Lower bounds from smaller clusters, for charges (−1, +3, −1, −2) of masses (10, 3, 3, 1) in a plane

Four point charges move in a continuous plane, with H = Σ pᵢ²/2mᵢ + Σᵢ<ⱼ qᵢqⱼ/rᵢⱼ and ħ = 1. Particles 1 to 4 have charges −1, +3, −1, −2 and masses 10, 3, 3, 1. E is the bottom of the spectrum, at zero total momentum. Labels such as 12 name groups of particles. Bound E by splitting H.

Bounds are rounded outwards (lower ones down, upper ones up). Gaps, and percentages of them, come from the printed numbers.

If H is split into pieces, E is at least the sum of their ground energies. An attraction −g/r with kinetic energy νk²/2, where the momentum k is conjugate to the separation, has the ground energy −2g²/ν. An isolated pair has ν = 1/mᵢ + 1/mⱼ:
attracting pairs | g | ν | energy alone
12 | 3 | 13/30 | −41.54
23 | 3 | 2/3 | −27
24 | 6 | 4/3 | −54

Drop the repulsions (13, 14, 34) and divide each particle's kinetic energy equally among its attractions. Rounded down, the pairs get ν₁₂ = 0.2111; ν₂₃ = 4/9; ν₂₄ = 10/9, so E ≥ −2[9/0.2111 + 9/(4/9) + 36/(10/9)] ≥ −190.57. Better, particle 2 gives 0.85 to 12 and 0.15 to 23. Then ν₁₂ = ν₂₃ = 0.3833; ν₂₄ = 1, and E ≥ −2[2 × 9/0.3833 + 36/1] ≥ −165.93.

At zero total momentum p₁ can be eliminated, and any combination Σcₙpₙ with cⱼ − cᵢ = 1 (and c₁ = 0) is conjugate to the separation of i and j. A semidefinite program picks
k₁₂ = p₂ + 0.518p₃ + 0.63p₄, ν₁₂ = 0.381
k₂₃ = −0.228p₂ + 0.772p₃ − 0.054p₄, ν₂₃ = 0.554
k₂₄ = −0.135p₂ − 0.001p₃ + 0.865p₄, ν₂₄ = 1.263
To three decimals, Σνk² is 0.433p₂² + 0.432p₃² + 1.098p₄² + 0.2p₂·p₃ + 0.199p₂·p₄ + 0.2p₃·p₄, and twice the kinetic energy is 0.433p₂² + 0.433p₃² + 1.1p₄² + 0.2p₂·p₃ + 0.2p₂·p₄ + 0.2p₃·p₄. Unrounded, the latter minus the former is positive semidefinite. So E ≥ −2[9/0.381 + 9/0.554 + 36/1.263] ≥ −136.75.

A triple can also keep part of a repulsion. Each takes a positive part of the kinetic form, which fixes its three ν (rounded here, with their shares of the isolated values; the rest of each is spent in triples that lack that pair). Its energy is at least inf (hφ)/φ for its Hamiltonian h and any φ > 0 (Barta). Here log φ is a polynomial of 255 terms in compactified distances, and Bernstein expansions verify the infimum. With optimized shares:
123: potential −1.32/r₁₂ − 1.29/r₂₃ + 1/r₁₃, with ν₁₂ = 0.1964 (45%), ν₂₃ = 0.2875 (43%), ν₁₃ = 0.1089 (25%). Its pair 12 alone would have −17.74, and the triple is above −20.437.
124: potential −1.68/r₁₂ − 3.42/r₂₄ + 2/r₁₄, with ν₁₂ = 0.2284 (53%), ν₂₄ = 0.7286 (55%), ν₁₄ = 0.4764 (43%). Its pair 24 alone would have −32.11, and the triple is above −35.991.
234: potential −1.71/r₂₃ − 2.58/r₂₄ + 2/r₃₄, with ν₂₃ = 0.3379 (51%), ν₂₄ = 0.5972 (45%), ν₃₄ = 0.5578 (42%). Its pair 24 alone would have −22.29, and the triple is above −23.071.
So E ≥ −20.437 − 35.991 − 23.071 ≥ −79.50.

From above, 200 correlated Gaussians give E ≤ −75.97, in ball arithmetic. Relative to that energy:
pieces | E ≥ | gap | seconds
pairs, equal shares | −190.57 | 151% | –
pairs, tuned shares | −165.93 | 118% | –
pairs, mixed momenta | −136.75 | 80% | 0.03
triples | −79.50 | 4.6% | 150
Thus −79.50 ≤ E ≤ −75.97, from the row for triples. Triples close 94% of the gap that pairs leave.

The rest is uncertified. The triples' own trial energies add up to −78.75, so up to about 21% of their gap comes from bounding them, and the rest from the splitting. With the repulsions dropped, the best triples would give about −134. In the Gaussian state the repulsion is 8.94 (13), 19.4 (14) and 12.3 (34), or 67% of the pairs' gap of 60.78. Each triple's mean in that state exceeds its bound. The last column is the loss, relative to |E|, of the best splitting without that triple and its copies.
triple | mean | excess, over all copies | loss without it
123 | −19.452 | 0.985 | 16%
124 | −34.700 | 1.291 | 30%
234 | −21.828 | 1.243 | 19%

The relaxations' optimal ⟨1/r⟩, beside the Gaussian state's:
pairs | coupling | pairs' optimum | triples' optimum | Gaussians
12 | −3 | 31.5 | 25 | 25.2
13 | +1 | dropped | 8.5 | 8.94
14 | +2 | dropped | 8.8 | 9.72
23 | −3 | 21.7 | 12 | 11.5
24 | −6 | 19.0 | 14 | 13.8
34 | +2 | dropped | 5.5 | 6.17